Certifying the spin gap of a C₁₁H₁₁ radical with one heptagon in the Hubbard model

The molecule is C₁₁H₁₁, with the SMILES [CH2]C1=CC(C=C)=CC(=C)C=C1. Its 11 carbons, numbered in that order, have one π orbital each, and the 11 bonds are 1–2–3–4–5–6, 7–8–9, 10–11, 2–11, 4–7 and 8–10. The Hamiltonian is H = −t Σ hᵢⱼ + U Σ nᵢ↑nᵢ↓, where hᵢⱼ = Σσ (c†ᵢσ cⱼσ + h.c.) hops along a bond. Here t = 1 and U = 6, so energies are in units of t.

For 11 π electrons in this finite lattice model, E(S) is the lowest energy with total spin S. Which spin lies lowest, and by how much?

Bounds are rounded outwards (lower ones down, upper ones up). Gaps and percentages come from the rounded numbers.

The Hückel levels are −2.230, −1.618 (twice), −0.815, −0.392, 0, 0.618 (twice), 1.333, 2 and 2.105, so 11 free electrons leave an open shell, with one in the orbital at 0. That level is spanned by |1⟩ − |3⟩ + |7⟩ − |9⟩. The odd ring on atoms 2, 3, 4, 7, 8, 10 and 11 puts the graph outside Lieb's theorem. The table has the first four of the six possible spins.

S | multiplets | free electrons | E(S) ≤ (Lanczos vector)
1/2 | 104,544 | −13.35 | −4.477
3/2 | 81,675 | −12.34 | −4.164
5/2 | 24,200 | −10.90 | −3.736
7/2 | 2,904 | −7.95 | −2.648

The trial states suggest Δ = E(3/2) − E(1/2) ≈ 0.313, but a positive lower bound on Δ needs a lower bound on E(3/2) above −4.477. We minimize ⟨H⟩ over moments for which ⟨A†B⟩ is a positive semidefinite matrix, and verify the dual solution in interval arithmetic. The sector enters as ⟨A†Z⟩ = 0 for Z = Σnᵢ − 11 and the total Sᶻ − S and S⁺, which annihilate a multiplet's top state. Moments are averaged over the symmetry (1↔9, 2↔8, 3↔7, 10↔11). Rung 0 draws A and B from 1, cᵢσ, nᵢ, nᵢ↑nᵢ↓, cᵢ↑cᵢ↓ and the spins Sᵢ, and each later rung adds a family, all together with adjoints, spin-rotated images and i ↔ j.

rung | added | moments | seconds | E(1/2) ≥ | E(3/2) ≥ | Δ ≥ | Δ ≤
0 | – | 412 and 412 | 0.6 | −13.335 | −12.313 | −7.836 | 9.171
1 | nᵢ↓cᵢ↑ on the 11 atoms | 590 and 590 | 0.9 | −5.591 | −5.145 | −0.668 | 1.427
2 | Sᶻᵢcⱼ↑ + S⁻ᵢcⱼ↓ on the 11 bonds | 1234 and 1234 | 4.6 | −4.921 | −4.605 | −0.128 | 0.757
3 | Sᶻᵢcₖ↑ + S⁻ᵢcₖ↓ on the 14 pairs i, k two bonds apart | 2678 and 2678 | 28 | −4.709 | −4.473 | 0.004 | 0.545
4 | nᵢcⱼ↑ on the 11 bonds | 4082 and 4082 | 87 | −4.700 | −4.455 | 0.022 | 0.536

Rung 3 is the first to prove Δ > 0, and the last bracket is 164% as wide as the expected gap. For the other spins, rung 1 without the condition on S⁺ gives E(S) ≥ −4.409 for all S ≥ 5/2. So the ground state is a doublet, and these bounds put every other spin at least 0.022 higher. The differences of each rung's two lower bounds, 0.446, 0.316, 0.236 and 0.245 from rung 1 on, are only estimates. At rung 2, a rotation-invariant mixture with only ⟨S²⟩ ≥ 15/4 has 627 moments and gives E(3/2) ≥ −5.001, a loss of 0.396. Keeping Sᶻ = 3/2 but dropping the condition on S⁺ gives −4.622, a loss of 0.017.

Some uncertified moments at rung 4, beside the symmetry-averaged trial states', are:

moment | S = 1/2, optimum | S = 1/2, trial | S = 3/2, optimum | S = 3/2, trial
⟨Sᶻ₁⟩ | 0.174 | 0.165 | 0.371 | 0.392
⟨Sᶻ₂⟩ | −0.056 | −0.086 | −0.057 | −0.131
⟨Sᶻ₃⟩ | 0.142 | 0.236 | 0.229 | 0.289
⟨Sᶻ₄⟩ | −0.062 | −0.122 | −0.011 | −0.155
⟨Sᶻ₅⟩ | 0.028 | 0.061 | 0.034 | 0.078
⟨Sᶻ₆⟩ | −0.022 | −0.070 | 0.141 | −0.091
⟨Sᶻ₁₀⟩ | 0.018 | 0.0003 | 0.126 | 0.284
⟨h₁₂⟩ | 0.826 | 0.917 | 0.660 | 0.686
⟨h₂₃⟩ | 0.715 | 0.626 | 0.723 | 0.562
⟨h₂,₁₁⟩ | 0.626 | 0.513 | 0.753 | 0.851
⟨h₃₄⟩ | 0.788 | 0.751 | 0.714 | 0.768
⟨h₄₅⟩ | 0.589 | 0.538 | 0.702 | 0.528
⟨h₅₆⟩ | 1.023 | 1.036 | 0.875 | 1.040
⟨h₁₀,₁₁⟩ | 0.969 | 0.998 | 0.753 | 0.305
electrons per orbital at −0.815 | 1.519 | 1.493 | 1.426 | 1.391
electrons per orbital at −0.392 | 1.320 | 1.347 | 1.132 | 1.087
electrons per orbital at 0.000 | 1.012 | 0.999 | 1.004 | 1.001
electrons per orbital at 0.618 | 0.570 | 0.579 | 0.715 | 0.769
electrons per orbital at 1.333 | 0.398 | 0.435 | 0.418 | 0.432

For other values of U the first rungs give these lower bounds on Δ.

U | E(1/2) ≤ | E(3/2) ≤ | difference | rung 1 | rung 2
1 | −10.886 | −10.092 | 0.794 | 0.520 | 0.647
2 | −8.881 | −8.246 | 0.635 | 0.057 | 0.338
4 | −6.098 | −5.669 | 0.429 | −0.507 | −0.015
8 | −3.492 | −3.248 | 0.244 | −0.660 | −0.147
16 | −1.819 | −1.693 | 0.126 | −0.448 | −0.100